Electrons at fillings 2/9, 3/8 and 4/7 of the n = 3 Landau level, with Rytova–Keldysh screening

Spin-polarized electrons on the infinite plane are confined to the n = 3 Landau level, with ν particles per flux quantum. Lengths are in magnetic lengths ℓ, and energies in e²/ℓ. The sheet is polarizable, with screening length 3. The pair potential is v(r) = ∫₀^∞ exp(−z) dz/√(r² + 9z²), with transform v̂(k) = 2π/(k(1 + 3k)). The level's form factor is F = 1 − (3/2)x + (3/8)x² − (1/48)x³, with x = k². We bound ε, the least interaction energy per particle less the uniform mean field, in this projected model.

Bounds are rounded outwards: lower ones and their terms down, and upper ones (the trial states' energies) up. Gaps and percentages come from the printed numbers.

The guiding centres Rⱼ have a structure factor s = ⟨|Σⱼ exp(ik·Rⱼ)|²⟩/N ≥ 0, averaged over angles and without the mean density's peak. Write x = k² and [f] = ∫s f exp(−x/2) dx. A particle has on average aₘ = 2ν − 2(−1)ᵐ + [Lₘ] ≥ 0 partners of relative angular momentum m, with Laguerre's Lₘ(x). The statistics make aₘ = 0 for even m. Pairs of holes can't be negative in number either, so aₘ ≥ 8 − 4/ν for odd m. With U = (1 − (3/2)x + (3/8)x² − (1/48)x³)² v̂/(4π), ε = ε₀ + [U]/2, where ε₀ = −½∫U exp(−x/2) dx = −0.14979, rounded down. Since s ≥ 0, any W ≤ U has [W] ≤ [U]. A certificate is a W whose moment the constraints bound from below. Interval arithmetic proves each inequality for all x > 0.

Those are the pair constraints. For three-fermion operators O, ⟨O†O + OO†⟩ ≥ 0 gives matrix conditions on the same unknowns. T2 is for a pair with odd m and a hole with angular momentum j about it, up to some m + j. Its diagonal is aₘ/4 + [ψ] ≥ 1, where ψ = 2(i!/(i + l)!) xˡ Lᵢ⁽ˡ⁾(x)² exp(−x/2), i = min(m, j) and l = |m − j|. T1 is for three particles, up to some total angular momentum, and starts with 3a₁ + a₃ ≥ 16 − 16/(3ν).

ν = 2/9.
W = 0.0078L₀ + 0.0028L₂ + 0.0014L₃ + 0.0034L₄ + 0.0029L₅ + 0.0046L₆ + 0.0016L₇ = 0.0245 − 0.0767x + 0.159x²/2 − 0.192x³/6 + 0.1429x⁴/24 − 0.0641x⁵/120 + 0.0158x⁶/720 − 0.0016x⁷/5040 ≤ U

x | 0.5 | 0.8 | 2 | 4.2 | 7 | 10 | 15
U | 0.02636 | 0.00013 | 0.02997 | 0.00178 | 0.06323 | 0.1072 | 0.5659
W | 0.00238 | −0.00009 | 0.01264 | 0.00171 | 0.04561 | 0.1023 | 0.2782

So [W] = 0.0254 − 0.049ν + 0.0014a₃ + 0.0029a₅ + 0.0016a₇, and ε ≥ −0.14979 + 0.00725 = −0.14254.

ν = 3/8. Use T2 for m = 5 and j = 4, with ψ = (2/5)x(5 − 10x + 5x² − (5/6)x³ + (1/24)x⁴)² exp(−x/2). The optimum with pair constraints alone violates it, with a₅/4 + [ψ] = 0.870.
W = 0.00388L₀ + 0.0024L₂ + 0.00147L₄ + 0.00114L₅ + 0.00325L₆ + 0.00067L₇ + 0.00136ψ = 0.01281 − 0.04057x + 0.08544x²/2 − 0.10573x³/6 + 0.07937x⁴/24 − 0.03471x⁵/120 + 0.00794x⁶/720 − 0.00067x⁷/5040 + 0.00136ψ ≤ U

x | 0.5 | 0.8 | 2 | 4.6 | 7 | 10.4 | 15
U | 0.02636 | 0.00013 | 0.02997 | 2×10⁻⁶ | 0.06323 | 0.09263 | 0.5659
W | 0.00148 | −0.00005 | 0.00632 | −0.00003 | 0.04854 | 0.09239 | 0.5608

So [W] = 0.01974 − 0.02562ν + 0.0008a₅ + 0.00067a₇ + 0.00136(a₅/4 + [ψ] − 1), and ε ≥ −0.14979 + 0.00506 = −0.14473.

ν = 4/7. Use T2 for m = 5 and j = 1, with ψ = (1/60)x⁴(5 − x)² exp(−x/2). The optimum with pair constraints alone violates it, with a₅/4 + [ψ] = 0.722.
W = 0.00298L₀ + 0.00217L₂ + 0.00114L₄ + 0.000355L₅ + 0.003L₆ + 0.00073L₇ + 0.00142ψ = 0.010375 − 0.033785x + 0.07289x²/2 − 0.09366x³/6 + 0.073465x⁴/24 − 0.033685x⁵/120 + 0.00811x⁶/720 − 0.00073x⁷/5040 + 0.00142ψ ≤ U

x | 0.5 | 0.8 | 2 | 4.8 | 7 | 11.1 | 15
U | 0.02636 | 0.00013 | 0.02997 | 0.00056 | 0.06323 | 0.05800 | 0.5659
W | 0.00085 | −0.00004 | 0.00566 | 0.00054 | 0.04992 | 0.05779 | 0.4438

So [W] ≥ 0.00670 + 0.00073(a₇ − 1) + 0.00142(a₅/4 + [ψ] − 1), and ε ≥ −0.14979 + 0.00335 = −0.14644.

Upper bounds come from Hartree–Fock states. Uniform occupation gives νε₀, and each density wave adds its direct energy less its exchange.

State | ν = 2/9 | ν = 3/8 | ν = 4/7
uniform occupation | −0.0332 | −0.0561 | −0.0855
stripes | −0.1253 (period 7.2) | −0.1338 (period 7.2) | −0.1392 (period 7.2)
triangular Wigner crystal | −0.1263 | −0.1303 | −0.1369 (of holes)
triangular crystal of 2-particle bubbles | −0.1335 | −0.1317 | −0.1363 (of holes)
triangular crystal of 3-particle bubbles | −0.1269 | −0.1362 | −0.1394 (of holes)
triangular crystal of 4-particle bubbles | −0.1106 | −0.1358 | −0.1403 (of holes)
triangular crystal of 5-particle bubbles | – | −0.1312 | −0.1389 (of holes)

Optimized lower bounds follow, first from the pair constraints up to a given m, and last with one group of them left out.

Constraints | ν = 2/9 | ν = 3/8 | ν = 4/7 | Time
s ≥ 0 alone | −0.1498 | −0.1498 | −0.1498 | –
m ≤ 1 | −0.1498 | −0.1498 | −0.1498 | 0.05 s
m ≤ 3 | −0.1498 | −0.1498 | −0.1498 | 0.05 s
m ≤ 5 | −0.1498 | −0.1498 | −0.1498 | 0.05 s
m ≤ 7 | −0.1423 | −0.1449 | −0.1467 | 0.1 s
m ≤ 11 | −0.1403 | −0.1447 | −0.1466 | 0.1 s
m ≤ 15 | −0.1402 | −0.1446 | −0.1466 | 0.2 s
m ≤ 19 | −0.1402 | −0.1446 | −0.1466 | 0.2 s
pairs and T1 to 15 | −0.1402 | −0.1443 | −0.1455 | 0.3 s
pairs and T2 to 4 | −0.1402 | −0.1446 | −0.1466 | 0.2 s
pairs and T2 to 10 | −0.1400 | −0.1429 | −0.1451 | 0.7 s
pairs and T1 to 15 and T2 to 16 | −0.1398 | −0.1424 | −0.1447 | 1.4 s
m ≤ 19 without the statistics' zeros | −0.1403 | −0.1447 | −0.1466 | –
m ≤ 19 without aₘ ≥ 0 | −0.1445 | −0.1456 | −0.1466 | –
m ≤ 19 without hole pairs | – | – | −0.1469 | –

With gaps relative to the best trial state's gain over uniform occupation:
At ν = 2/9, −0.1398 ≤ ε ≤ −0.1335 (6.3%); T1 and T2 close 6.0% of the gap that pairs leave.
At ν = 3/8, −0.1424 ≤ ε ≤ −0.1362 (7.7%); T1 and T2 close 26% of the gap that pairs leave.
At ν = 4/7, −0.1447 ≤ ε ≤ −0.1403 (8.0%); T1 and T2 close 30% of the gap that pairs leave.

The first amplitudes at the relaxations' optima are uncertified, and 0 means under 0.0005.

m | 1 | 3 | 5 | 7
pseudopotential Vₘ | 0.232 | 0.208 | 0.189 | 0.170
ν = 2/9: aₘ with pair constraints | 0.97 | 0 | 0 | 0
with T1 and T2 | 0.98 | 0 | 0 | 0
in the best trial state | 1.00 | 0.02 | 0.12 | 0.41
ν = 3/8: aₘ with pair constraints | 2.00 | 0.61 | 0 | 0
with T1 and T2 | 1.73 | 0.77 | 0.44 | 0.36
in the best trial state | 1.52 | 0.75 | 0.79 | 1.30
ν = 4/7: aₘ with pair constraints | 2.47 | 2.05 | 1.00 | 1.00
with T1 and T2 | 2.45 | 1.77 | 1.57 | 1.51
in the best trial state | 2.38 | 1.86 | 1.83 | 1.94